Building Bazley's bound for ¹A₁, ³B₂ and ¹B₂ in B₃¹³⁺ (isosceles triangle with apex angle 90°, R = 0.6 bohr)

Two electrons move in the continuum around fixed nuclei: B(1) and B(3) are each a distance R from B(2), at an angle of 90°, where R = 0.6. In atomic units Ĥ = h₁ + h₂ + 1/r₁₂, with h = −∇²/2 − 5/r_B(1) − 5/r_B(2) − 5/r_B(3). Energies omit the nuclear repulsion, 2·25/0.6 + 25/0.8485 ≈ 112.80. The point group is C2v, with B(1) at (0, 0.42, −0.14), B(2) at (0, 0, 0.28) and B(3) at (0, −0.42, −0.14). In each of the sectors ¹A₁ (totally symmetric), ³B₂ (transforming like y) and ¹B₂, the levels are E₀ ≤ E₁ ≤ …, with each multiplet counted once. Which configurations carry the lower bound on E₀?

Bounds are rounded outwards (lower ones down, upper ones up). Gaps and percentages come from the printed numbers.

The states of h below −5.7 are counted by the eigenvalues above 1 of its Birman–Schwinger kernel. Expanding that in 1950 Sturmians, with a bound on the rest, shows that eigenvalue number 29 is at most 0.968, so there are only 28: 12×a₁ + 7×b₂ + 6×b₁ + 3×a₂. Gaussian orbitals |i⟩ approximate those, and 2×b₁ + 5×a₁ + 3×b₂ + a₂ more, marked °, allow for correlation. Bounds on their residuals prove h ≥ Σ eᵢ|i⟩⟨i| − 5.7(1 − P), where P projects on all 39. These are the main ones used below, with their radius about the centre of charge, their mean inverse distance from each kind of centre (which shows where they sit) and their e:

orbital | √⟨r²⟩ | ⟨1/r_B(1)⟩ | ⟨1/r_B(2)⟩ | e
1a₁ | 0.405 | 2.33 | 3.85 | −31.155
1b₂ | 0.526 | 3.34 | 1.74 | −25.662
2a₁ | 0.508 | 2.55 | 3.50 | −23.615
1b₁ | 0.631 | 1.57 | 1.85 | −16.425
3a₁ | 0.71 | 1.79 | 1.66 | −14.669
2b₂ | 0.76 | 1.58 | 1.79 | −13.022
4a₁ | 0.88 | 1.40 | 1.35 | −12.877
3b₂ | 1.1 | 1.30 | 1.05 | −10.734
7b₂ | 1.9 | 0.75 | 0.67 | −6.155
15a₁° | 1.1 | 2.12 | 1.66 | −2.722
10b₂° | 1.1 | 2.33 | 1.35 | −1.575

Without repulsion a configuration has its bare energy, the sum of its e. A state with an electron outside P is only known to lie above −31.155 − 5.7 = −36.855, a ceiling on every bound from these orbitals. Bazley's projection restores part of the repulsion: by Cauchy–Schwarz, 1/r₁₂ is at least the operator that is (Q r₁₂ Q)⁻¹ on a set Q of configurations and 0 elsewhere, so that replacement lowers every level. A bound is set either by an eigenvalue of the matrix inside Q or by something left outside. Q starts from the lowest configuration. Each later step adds the lowest one outside if that holds the bound down, and otherwise the one that gains most at that step. The first few give a certificate: with their bare energies D on a diagonal and a rounded matrix M ≥ Q r₁₂ Q, completing squares in D + M⁻¹ − x leaves as many negative ones as there are eigenvalues below x. That is done with the exact M⁻¹ and shown rounded, without terms under 0.0005, and rounding M and x can leave it a little below the table's row for the same configurations. The conclusions use each table's last row, and not these short certificates.

¹A₁ has 17·18/2 (a₁⊗a₁) + 10·11/2 (b₂⊗b₂) + 8·9/2 (b₁⊗b₁) + 4·5/2 (a₂⊗a₂) = 254 configurations. From above, 256 correlated Gaussians give −59.8056, which leaves 2.5044 to recover from bare (1a₁)².

added to Q | its bare energy | bound set by | E₀ ≥ | recovered
(1a₁)² | −31.155 − 31.155 = −62.310 | Q's matrix | −60.350 | 78.3%
(1b₂)² | −25.662 − 25.662 = −51.324 | Q's matrix | −60.287 | 80.8%
(2a₁)² | −23.615 − 23.615 = −47.230 | Q's matrix | −60.222 | 83.4%
1a₁ 2a₁ | −31.155 − 23.615 = −54.770 | Q's matrix | −60.185 | 84.9%
1a₁ 4a₁ | −31.155 − 12.877 = −44.032 | Q's matrix | −60.159 | 85.9%
1a₁ 3a₁ | −31.155 − 14.669 = −45.824 | Q's matrix | −60.138 | 86.7%
(1b₁)² | −16.425 − 16.425 = −32.850 | Q's matrix | −60.130 | 87.0%
all 254 |  | Q's matrix | −59.961 | 93.8%

For the first three, with x = −60.226:

rows of M | rows of M⁻¹, to four decimals | diagonal of D + M⁻¹ − x
0.511  −0.110  −0.088 | 2.1101  0.4232  0.3602 | 0.0261
−0.110  0.648  −0.117 | 0.4232  1.6797  0.3580 | 10.5817
−0.088  −0.117  0.653 | 0.3602  0.3580  1.6441 | 14.6401

The quadratic form is about 14.640(v₃ + 0.025v₁ + 0.024v₂)² + 10.573(v₂ + 0.039v₁)² + 0.0010v₁². Outside Q nothing is below 1a₁ 2a₁ at −54.770, so E₀ ≥ −60.226, against the table's −60.222.

³B₂ has 17·10 (a₁⊗b₂) + 8·4 (b₁⊗a₂) = 202 configurations. From above, 256 correlated Gaussians give −55.2641, which leaves 1.5529 to recover from bare 1a₁ 1b₂.

added to Q | its bare energy | bound set by | E₀ ≥ | recovered
1a₁ 1b₂ | −31.155 − 25.662 = −56.817 | Q's matrix | −55.461 | 87.3%
1b₂ 3a₁ | −25.662 − 14.669 = −40.331 | Q's matrix | −55.424 | 89.7%
1b₂ 2a₁ | −25.662 − 23.615 = −49.277 | Q's matrix | −55.411 | 90.5%
1a₁ 3b₂ | −31.155 − 10.734 = −41.889 | Q's matrix | −55.401 | 91.2%
1a₁ 10b₂° | −31.155 − 1.575 = −32.730 | Q's matrix | −55.393 | 91.7%
1a₁ 7b₂ | −31.155 − 6.155 = −37.310 | Q's matrix | −55.386 | 92.2%
2a₁ 2b₂ | −23.615 − 13.022 = −36.637 | Q's matrix | −55.379 | 92.6%
all 202 |  | Q's matrix | −55.327 | 95.9%

For the first three, with x = −55.413:

rows of M | rows of M⁻¹, to four decimals | diagonal of D + M⁻¹ − x
0.738  −0.135  −0.089 | 1.4098  0.2081  0.1391 | 0.0058
−0.135  0.866  0.073 | 0.2081  1.1945  −0.0866 | 16.2765
−0.089  0.073  0.793 | 0.1391  −0.0866  1.2846 | 7.4206

The quadratic form is about 16.276(v₂ + 0.013v₁ − 0.005v₃)² + 7.420(v₃ + 0.019v₁)² + 0.0005v₁². Outside Q nothing is below 1a₁ 2b₂ at −44.177, so E₀ ≥ −55.413, against the table's −55.411.

¹B₂ has 17·10 (a₁⊗b₂) + 8·4 (b₁⊗a₂) = 202 configurations. From above, 256 correlated Gaussians give −54.3550, which leaves 2.4620 to recover from bare 1a₁ 1b₂.

added to Q | its bare energy | bound set by | E₀ ≥ | recovered
1a₁ 1b₂ | −31.155 − 25.662 = −56.817 | Q's matrix | −54.884 | 78.5%
1b₂ 2a₁ | −25.662 − 23.615 = −49.277 | Q's matrix | −54.792 | 82.3%
1a₁ 3b₂ | −31.155 − 10.734 = −41.889 | Q's matrix | −54.753 | 83.8%
1b₂ 4a₁ | −25.662 − 12.877 = −38.539 | Q's matrix | −54.725 | 85.0%
1a₁ 10b₂° | −31.155 − 1.575 = −32.730 | Q's matrix | −54.702 | 85.9%
1a₁ 7b₂ | −31.155 − 6.155 = −37.310 | Q's matrix | −54.676 | 87.0%
1b₂ 15a₁° | −25.662 − 2.722 = −28.384 | Q's matrix | −54.663 | 87.5%
all 202 |  | Q's matrix | −54.529 | 92.9%

For the first three, with x = −54.757:

rows of M | rows of M⁻¹, to four decimals | diagonal of D + M⁻¹ − x
0.518  −0.132  −0.111 | 2.0958  0.4837  0.1962 | 0.0358
−0.132  0.559  0.032 | 0.4837  1.9035  −0.0065 | 7.3835
−0.111  0.032  1.107 | 0.1962  −0.0065  0.9232 | 13.7912

The quadratic form is about 13.791(v₃ + 0.014v₁)² + 7.383(v₂ + 0.066v₁)² + 0.0013v₁². Outside Q nothing is below 1a₁ 2b₂ at −44.177, so E₀ ≥ −54.757, against the table's −54.753.

Taking out of the full Q every configuration with an orbital of one symmetry lowers the bounds by:

orbitals | ¹A₁ | ³B₂ | ¹B₂
a₁ | 2.349 (to bare (1a₁)²) | 1.490 (to bare 1a₁ 1b₂) | 2.288 (to bare 1a₁ 1b₂)
b₂ | 0.102 | 1.490 (to bare 1a₁ 1b₂) | 2.288 (to bare 1a₁ 1b₂)
b₁ | 0.030 | 0.004 | 0.023
a₂ | 0.004 | 0.004 | 0.023

The full bounds took 32 s. In the vector that attains each (uncertified), the slack comes from the projected repulsion and from replacing h by e. Those two parts reach from the unrounded bound up to that vector's own true energy, and so need not add up to the gap to the Gaussians' upper bound. That gap is also given relative to the ionization energy (the ion's ground energy, from a separate trial function, less this level's upper bound: −31.138 + 59.805 = 28.667 for ¹A₁, −31.138 + 55.264 = 24.126 for ³B₂, −31.138 + 54.355 = 23.217 for ¹B₂).

sector | leading weights | true − projected repulsion | ⟨h₁ + h₂⟩ − bare | gap
¹A₁ | (1a₁)² 0.993, 1a₁ 2a₁ 0.0030, (1b₂)² 0.0017 | 2.3979 − 2.2693 = 0.1286 | 0.0369 | 0.1554 (0.54%)
³B₂ | 1a₁ 1b₂ 0.998, 1b₂ 2a₁ 0.00058, 1b₂ 3a₁ 0.00024 | 1.4900 − 1.4755 = 0.0145 | 0.0498 | 0.0629 (0.26%)
¹B₂ | 1a₁ 1b₂ 0.991, 1b₂ 2a₁ 0.0068, 1a₁ 3b₂ 0.00062 | 2.3424 − 2.2052 = 0.1372 | 0.0493 | 0.1740 (0.75%)